Bounds from concavity in the depleted Kondo model on a chain with four-rings, hexagons and four sites per cell at n = 3/4

Spin-½ electrons move on an infinite one-dimensional lattice with sites A, B, C and D in each cell. Each site i of kind C or D also has a localized spin ½, labelled i′. Each cell's bonds, with the far end's cell offset in brackets, are of six types:
  α: A–D
  β: B–C
  γ: B–D
  δ: A–C(1)
  ζ: C–A(1)
  θ: D–B(1)
Each site has three bonds.

  H = −Σ_bonds t T_ij + Σ_sites J_K S_i·S_i′,

with T_ij = Σ_σ (c†_iσ c_jσ + h.c.), n_i = n_i↑ + n_i↓ and S_i the spin at i. Here t = 1; J_K = 0 on A and B; J_K = 1.5 on C and D. There are n = 3/4 electrons per site, or 3 per cell, and e is the ground-state energy per site. Let x = 1.5 be the value of J_K where it is not zero. What do energy bounds at other values of x prove about w = ⟨∂H/∂x⟩ per site, in any ground state at x = 1.5?

Bounds on e and w are rounded outwards (lower ones down, upper ones up), and a tiny safety margin can shift even round values. Gaps come from the printed numbers.

Here w = 0.25⟨S_i·S_i′ on C⟩ + 0.25⟨S_i·S_i′ on D⟩, averaged over equivalent terms. The ground state at x = 1.5 is a trial state at any other x, so e(x) ≤ e(1.5) + (x − 1.5)w. A lower bound at a larger x therefore limits w from below, and one at a smaller x from above.

Lower bounds come from Anderson's argument. In a symmetry-averaged state equivalent terms have equal means, so one cell of H − μ Σ n_i has the same mean as any cluster operator h with the same total coefficient for each type of term. That mean is at least the lowest level of h over all particle numbers, or the sum of these if several clusters share h. The coefficients are optimized on the sites A0 D0 B1 C1 (I) and B0 C0 D0 A1 (II), and then on A0 B0 D0 B1 C1 and A0 D0 B1 C1 A2, there with T_ij and S_i·S_j allowed on further pairs, in 2 s a point. Sites are named by position, so B1 is site B of cell 1. Upper bounds are from matrix-product states of bond dimension up to 56. The gap between the two is given relative to the energy that the upper bound gains over uncorrelated sites, filled at random so as to minimize just the on-site terms.

At x = 1.5, with sites numbered from 1 as listed, the coefficients on four sites, at μ = −0.93, round to
  h on I = −T_12 − 0.75 T_34 − T_14 − T_23 + 0.64 S_4·S_4′ + 0.99 S_2·S_2′ + 0.26 n_1 + 0.03 n_3 + 0.36 n_4 + 0.35 n_2.
  h on II = −0.25 T_12 − T_13 − T_24 + 0.86 S_2·S_2′ + 0.51 S_3·S_3′ + 0.67 n_4 + 0.9 n_1 + 0.57 n_2 + 0.58 n_3.
With 0, 1, 2, … electrons the lowest levels are about 0.00, −1.90, −3.35, −3.443, −3.32, −3.16, −2.40, −0.44, 2.00 on I; 0.00, −0.81, −1.32, −1.418, −1.395, −0.11, 1.47, 3.37, 5.44 on II. The proved minima give e ≥ [−3.4434 − 1.4180 − 0.93 × 3]/4 ≥ −1.913.

At x = 3, the coefficients on four sites, at μ = −0.71, round to
  h on I = −T_12 − 0.58 T_34 − T_14 − T_23 + 1.23 S_4·S_4′ + 1.9 S_2·S_2′ + 0.38 n_1 + 0.07 n_3 + 0.41 n_4 + 0.42 n_2.
  h on II = −0.42 T_12 − T_13 − T_24 + 1.77 S_2·S_2′ + 1.1 S_3·S_3′ + 0.33 n_4 + 0.64 n_1 + 0.3 n_2 + 0.29 n_3.
The levels are about 0.00, −2.12, −3.43, −3.650, −3.47, −3.26, −2.31, −0.28, 2.56 on I; 0.00, −1.64, −2.73, −2.874, −2.854, −2.17, −1.05, 0.82, 3.12 on II. The proved minima give e ≥ [−3.6504 − 2.8739 − 0.71 × 3]/4 ≥ −2.164.

The table's other lower bounds, including all those on 5 sites, come from separate certificates that are not shown. Unless stated otherwise, what follows uses the better lower bound in each row.
x | lower bound, 4 sites | lower bound, 5 sites | upper bound | uncorrelated sites | gap
0 | −1.751 | −1.602 | – | – | –
0.375 | −1.780 | −1.607 | – | – | –
0.75 | −1.819 | −1.624 | −1.355 | −0.281 | 25%
1.125 | −1.863 | −1.648 | – | – | –
1.5 | −1.913 | −1.680 | −1.452 | −0.563 | 26%
2.25 | −2.029 | −1.764 | – | – | –
3 | −2.164 | −1.880 | −1.751 | −1.125 | 21%
4.5 | −2.490 | −2.206 | – | – | –
6 | −2.880 | −2.628 | – | – | –

The chords from x = 1.5 are:
  to 0: w ≤ (−1.452 + 1.602)/1.5 ≤ 0.100
  to 0.375: w ≤ (−1.452 + 1.607)/1.125 ≤ 0.138
  to 0.75: w ≤ (−1.452 + 1.624)/0.75 ≤ 0.230
  to 1.125: w ≤ (−1.452 + 1.648)/0.375 ≤ 0.523
  to 2.25: w ≥ (−1.764 + 1.452)/0.75 ≥ −0.416
  to 3: w ≥ (−1.880 + 1.452)/1.5 ≥ −0.286
  to 4.5: w ≥ (−2.206 + 1.452)/3 ≥ −0.252
  to 6: w ≥ (−2.628 + 1.452)/4.5 ≥ −0.262
So −0.252 ≤ w ≤ 0.100, from x = 4.5 and 0. The trial state has −0.161 (uncertified). With four sites the range is −0.318 to 0.200. The short chord to 2.25 is not the best, and over so small a step the gap 0.228 amounts to 0.30 in w.

At x = 0.75 the best chords go to 4.5 and 0: w ≥ (−2.206 + 1.355)/3.75 ≥ −0.227 and w ≤ (−1.355 + 1.602)/0.75 ≤ 0.330, against −0.093 in the trial state.
At x = 3 the best chords go to 6 and 0.75: w ≥ (−2.628 + 1.751)/3 ≥ −0.293 and w ≤ (−1.751 + 1.624)/2.25 ≤ −0.056, against −0.233 in the trial state.
These two ranges overlap, so they do not prove that w changes at all. Concavity also fills in the table: e(1.875) is at least the average of −1.680 and −1.764, so at least −1.722, and at most −1.452 + 0.375 × (0.100) ≤ −1.414.